Stability against breakup of charges (+6, −2, −3, −1) of masses (5, 5, 1.5, 1) in a plane

Four point charges move in a continuous plane, with H = Σ pᵢ²/2mᵢ + Σᵢ<ⱼ qᵢqⱼ/rᵢⱼ and ħ = 1. Particles 1 to 4 have charges +6, −2, −3, −1 and masses 5, 5, 1.5, 1. E is the bottom of the spectrum, at zero total momentum. Labels such as 12 name groups of particles. Is there a bound state, and by how much?

All bounds are rounded outwards (lower ones down, upper ones up). Percentages come from the printed numbers and, except the first trial function's, are rounded down.

By the HVZ theorem the continuum starts at the lowest breakup into two fragments. A trial energy proves binding only against lower bounds on those. A fragment with no attraction counts as 0, and a pair with attraction −g/r and ν = 1/mᵢ + 1/mⱼ has −2g²/ν. Triples are bounded below by a verified local energy (Barta) or by their pairs. Upper bounds come from Gaussians or from their own breakups. Rounded outwards:
12: g = 12, ν = 0.4, energy −720
13: g = 18, ν = 13/15, energy [−747.70, −747.69]
14: g = 6, ν = 1.2, energy −60
123: [−1167.75, −1163.74], at least 55% below its pair 13
124: [−753.40, −749.53], at least 4.1% below its pair 12
134: [−767.08, −764.69], at least 2.2% below its pair 13

The breakups are:
fragments | their charges | energy
123 + 4 | +1, −1 | [−1167.75, −1163.74]
134 + 2 | +2, −2 | [−767.08, −764.69]
124 + 3 | +3, −3 | [−753.40, −749.53]
13 + 24 | +3, −3 | [−747.70, −747.69]
12 + 34 | +4, −4 | −720
14 + 23 | +5, −5 | −60
234 + 1 | −6, +6 | 0
The lowest is 123 + 4. If the lowest breakup has oppositely charged fragments, their 1/r tail binds them. Here every breakup is of that type. So the system is bound whatever a trial function gives.

A first trial function is exp(−Σ aᵢⱼrᵢⱼ²), with a₁₂ = 1200, a₁₃ = 420, a₁₄ = 1.1 and the rest zero. Its kinetic energy is Σaν ≈ (1200 × 0.4 + 420 × 13/15 + 1.1 × 1.2) ≈ 845. Each ⟨1/r⟩ is √(2π/Ω), where Ω is the pair's resistance in a network of conductances aᵢⱼ: Ω₁₂ = 8.333×10⁻⁴, Ω₁₃ = 0.002381, Ω₁₄ = 0.9091, Ω₂₃ = 0.003214, Ω₂₄ = 0.9099, Ω₃₄ = 0.9115. The potential energy is −12 × 86.83 − 18 × 51.37 − 6 × 2.629 + 6 × 44.21 + 2 × 2.628 + 3 × 2.625 ≈ −1704. The total, about −859, is 26% short of −1167.75.

Sums of such Gaussians, with every aᵢⱼ locally optimized as a random search adds terms, under a growing cap on their widths, give in ball arithmetic the upper bounds U. Margins are relative, and rounded down.
Gaussians | U | margin below −1167.75 | below −1163.74 (no proof) | seconds
1 | −867 | −25.8% | −25.5% | 0.02
3 | −1087 | −6.92% | −6.60% | 0.2
8 | −1153 | −1.27% | −0.923% | 0.4
20 | −1164.17 | −0.307% | 0.0369% | 1.2
60 | −1165.70 | −0.176% | 0.168% | 3.3
200 | −1165.93 | −0.156% | 0.188% | 13

The system is bound, as argued above. But U doesn't get below −1167.75, so no least binding energy is proved. A separate splitting of H into triples gives E ≥ −1171.7, so the binding energy is at most 7.96.

In the last trial state (⟨1/r⟩ is rounded so as to raise the energy, and ⟨r⟩ is uncertified):
pairs | qᵢqⱼ | ⟨1/r⟩ | ⟨r⟩ | ⟨r⟩ of the pair alone
12 | −12 | 110.89 | 0.0186 | 0.0167
13 | −18 | 71.554 | 0.0289 | 0.0241
14 | −6 | 4.3270 | 0.483 | 0.100
23 | +6 | 48.633 | 0.0347 | –
24 | +2 | 4.2623 | 0.483 | –
34 | +3 | 4.1787 | 0.484 | –